Random pinning in a harmonic simple cubic lattice: the zero-point energy

Atoms of mass 1 on the infinite simple cubic lattice have one displacement x each. A site has 6 neighbours. A bond costs ½K(x_i − x_j)², with K = 1, and each site has a tether x². Independently, with probability 1/2, each tether is removed.
Bound the quantum ground-state energy per atom, e, with ħ = 1.

Bounds and ranges, including those in percent, are rounded outwards (lower ends down, upper ends up). Gaps and other percentages come from the printed bounds.

Let ξ = 1 or 0 be the factor on a tether's stiffness, so that ξ_k = ⟨ξᵏ⟩ = 1/2 for every k ≥ 1. With D the force-constant matrix in mass-weighted coordinates, e = ½ tr √D per atom. This is 1.396150 to 1.396151 if every ξ = 1, and 1.193764 to 1.193809 if every ξ = 0. It is jointly concave in the ξ's and, as a trace norm, jointly convex in their square roots. By Jensen's inequality, the uniform crystal with ξ = 1/2 gives e ≤ 1.3001, and that with ξ = 1/4 = ⟨√ξ⟩² gives e ≥ 1.2485. Raising one ξ lowers D^(−1/2), and with it the slope of e in any other, so e is also concave in the probability. Two pure domains thus give e ≥ 1/2 × 1.396150 + 1/2 × 1.193764 ≥ 1.2949.

At most μ₀ = 1 mode per atom can have ω > 0. The moments μ_k = tr Dᵏ per atom are sums over closed walks on the atoms. Staying has the weight (6 + 2ξ)/m, and stepping along a bond −K/m. Using one tether j times brings a factor ξ_j:
μ₁ = 6 + 2ξ₁ = 7
μ₂ = 42 + 24ξ₁ + 4ξ₂ = 56
μ₃ = 324 + 252ξ₁ + 72ξ₂ + 8ξ₃ = 490
μ₄ = 2682 + 2592ξ₁ + 960ξ₂ + 48ξ₁² + 192ξ₃ + 16ξ₄ = 4574

Now 2e sums ω over the modes, and μ_k sums ω²ᵏ. By Hölder's inequality, e ≤ ½√(μ₀μ₁) ≤ 1.3229 and e ≥ ½√(μ₁³/μ₂) ≥ 1.2374. Polynomials that are nonnegative for ω ≥ 0 and have no odd power beyond ω, summed over the modes, do better:
(ω − 2)²(ω − 3)²(ω² + 10ω + 31) = ω⁶ − 32ω⁴ + 583ω² − 1500ω + 1116 ≥ 0, so 3000e ≤ 1116μ₀ + 583μ₁ − 32μ₂ + μ₃, or e ≤ 1.2984.
ω(ω − 3)⁴(ω³ + 12ω² + 52.2ω + 86.4) = ω⁸ − 37.8ω⁶ + 567ω⁴ − 5103ω² + 6998.4ω ≥ 0, so 13996.8e ≥ 5103μ₁ − 567μ₂ + 37.8μ₃ − μ₄, or e ≥ 1.2800.

Such polynomials with n double roots need the moments up to μ_2n, and the best roots are Gauss nodes. The moments are exact, from an expansion in the fluctuations of ξ with the listed number of terms.
n | μ_2n/μ_(2n−1) | terms | e ≥ | e ≤ | gap/upper bound | seconds from n − 1 to n
2 | 9.33 | 38 | 1.2865 | 1.2982 | 0.90% | 0.003
3 | 10.2 | 154 | 1.29355 | 1.29622 | 0.21% | 0.005
4 | 10.8 | 596 | 1.29517 | 1.29591 | 0.057% | 0.008
5 | 11.2 | 2260 | 1.295620 | 1.295846 | 0.017% | 0.02
6 | 11.5 | 8445 | 1.295757 | 1.295831 | 0.0057% | 0.06
8 | 12.0 | 114658 | 1.295816 | 1.295826 | 0.00077% | 1
In all, 1.295816 ≤ e ≤ 1.295826.

The random mixture lies 0.064% to 0.068% above two pure domains. At other probabilities, with n = 9:
probability | μ₁ | μ₂ | e ≥ | e ≤ | excess over domains
0.1 | 7.8 | 67.2 | 1.376185 | 1.376186 | 0.019% to 0.020%
0.25 | 7.5 | 63 | 1.346149 | 1.346150 | 0.043% to 0.045%
0.75 | 6.5 | 49 | 1.245083 | 1.245102 | 0.055% to 0.060%
0.9 | 6.2 | 44.8 | 1.214361 | 1.214420 | 0.026% to 0.035%